Frenkel–Kontorova chain in the potential 0.6(1 − cos x) + 0.1(1 − cos 3x)

An infinite classical chain has atoms at real positions xᵢ, measured as phases of the substrate (radians in H), and H = Σ [W(xᵢ₊₁ − xᵢ) + V(xᵢ)], with W(d) = (d − a)²/2 and V(x) = 0.6(1 − cos x) + 0.1(1 − cos 3x). Bound the least energy per site, E₀, over all configurations and mean spacings, for a = 45°, 70°, 90°, 105°, 140° and 175°.

Bounds are rounded outwards (lower ones down, upper ones up). Gaps come from the printed bounds.

Give the link from x to y the energy W(y − x) + (V(x) + V(y))/2 + u(y) − u(x). For any bounded u the last two terms telescope, so the cheapest link bounds E₀ from below. The symmetry (x, y) → (−y, −x) allows an odd u, so take u = Σ bₘ sin mx, with m = 1 to n. A linear program chooses the bₘ, and interval arithmetic on a refined grid, with a bound on the curvature between its points, proves each minimum. By periodicity only |y − x − a| ≤ π matters.

For a = 45°, the trial state, from a search of periodic ones, has every x = 0°. It gives E₀ ≤ 0.30843, while states with mean steps of 51.4° and 60° lie 86% and 103% higher (such comparisons use unrounded energies, and omit rivals with periods over 7 sites, which can lie closer or slightly lower). With u = 0 a cheapest link runs from about −17° to 17°, and changes sin x by 0.58, which a chain cannot do on average. Percentages are relative to the upper bound.

n | bₘ | lower bound | gap
0 | – | 0.0816 | 74%
1 | 0.744 | 0.30780 | 0.20%
2 | 0.759, 0.011 | 0.30841 | 0.0065%

For a = 70°, the trial state takes x = 11.7°, 51.9°, 126.2°, 233.8°, 308.1°, 348.3° and repeats 360° further on, a mean step of 60°. It gives E₀ ≤ 0.60743, while states with mean steps of 72° and 51.4° lie 0.46% and 1.9% higher. With u = 0 a cheapest link runs from about −27° to 27°, and changes sin x by 0.91. A step is skipped if the linear program's unrounded optimum gains under 0.1% on the step before.

n | bₘ | lower bound | gap
0 | – | 0.188 | 69%
1 | 0.41 | 0.500 | 18%
2 | 0.438, 0.061 | 0.5804 | 4.4%
3 | – | gains under 0.1% | –
5 | not listed | 0.60554 | 0.31%
8 | – | gains under 0.1% | –

For a = 90°, the trial state takes x = 28.7°, 119.7°, 240.3°, 331.3° and repeats 360° further on, a mean step of 90°. It gives E₀ ≤ 0.60830, while states with mean steps of 102.9° and 72° lie 6.2% and 8.3% higher. With u = 0 a cheapest link runs from about −36° to 36°, and changes sin x by 1.2.

n | bₘ | lower bound | gap
0 | – | 0.294 | 52%
1 | 0.26 | 0.5774 | 5.1%
2 | 0.267, 0.012 | 0.5894 | 3.1%
3 | 0.2857, 0.0381, −0.0296 | 0.60820 | 0.016%

For a = 105°, the trial state takes x = 0°, 111.8°, 248.2° and repeats 360° further on, a mean step of 120°. It gives E₀ ≤ 0.60935, while states with mean steps of 102.9° and 90° lie 2.0% and 5.5% higher. With u = 0 a cheapest link runs from about −83° to 13°, and changes sin x by 1.2.

n | bₘ | lower bound | gap
0 | – | 0.362 | 41%
1 | 0.204 | 0.5768 | 5.3%
2 | – | gains under 0.1% | –
3 | 0.2003, 0.0224, −0.0479 | 0.5976 | 1.9%
5 | not listed | 0.60904 | 0.051%

For a = 140°, the trial state takes x = 0°, 111.8°, 248.2° and repeats 360° further on, a mean step of 120°. It gives E₀ ≤ 0.63601, while states with mean steps of 144° and 154.3° lie 3.8% and 9.0% higher. With u = 0 a cheapest link runs from about −110° to 18°, and changes sin x by 1.2.

n | bₘ | lower bound | gap
0 | – | 0.466 | 27%
1 | 0.11 | 0.5867 | 7.8%
2 | – | gains under 0.1% | –
3 | 0.123, −0.017, 0.061 | 0.6230 | 2.0%
5 | not listed | 0.63507 | 0.15%

For a = 175°, the trial state takes x = 31.7°, 229.3° and repeats 360° further on, a mean step of 180°. It gives E₀ ≤ 0.65347, while states with mean steps of 154.3° and 144° lie 11% and 23% higher. With u = 0 a cheapest link runs from about −128° to 30°, and changes sin x by 1.3.

n | bₘ | lower bound | gap
0 | – | 0.6232 | 4.6%
1 | 0.0206 | 0.64861 | 0.74%
2 | 0.019, −0.027 | 0.65031 | 0.48%
3 | – | gains under 0.1% | –
5 | not listed | 0.65327 | 0.031%

The lower bounds took 6 s.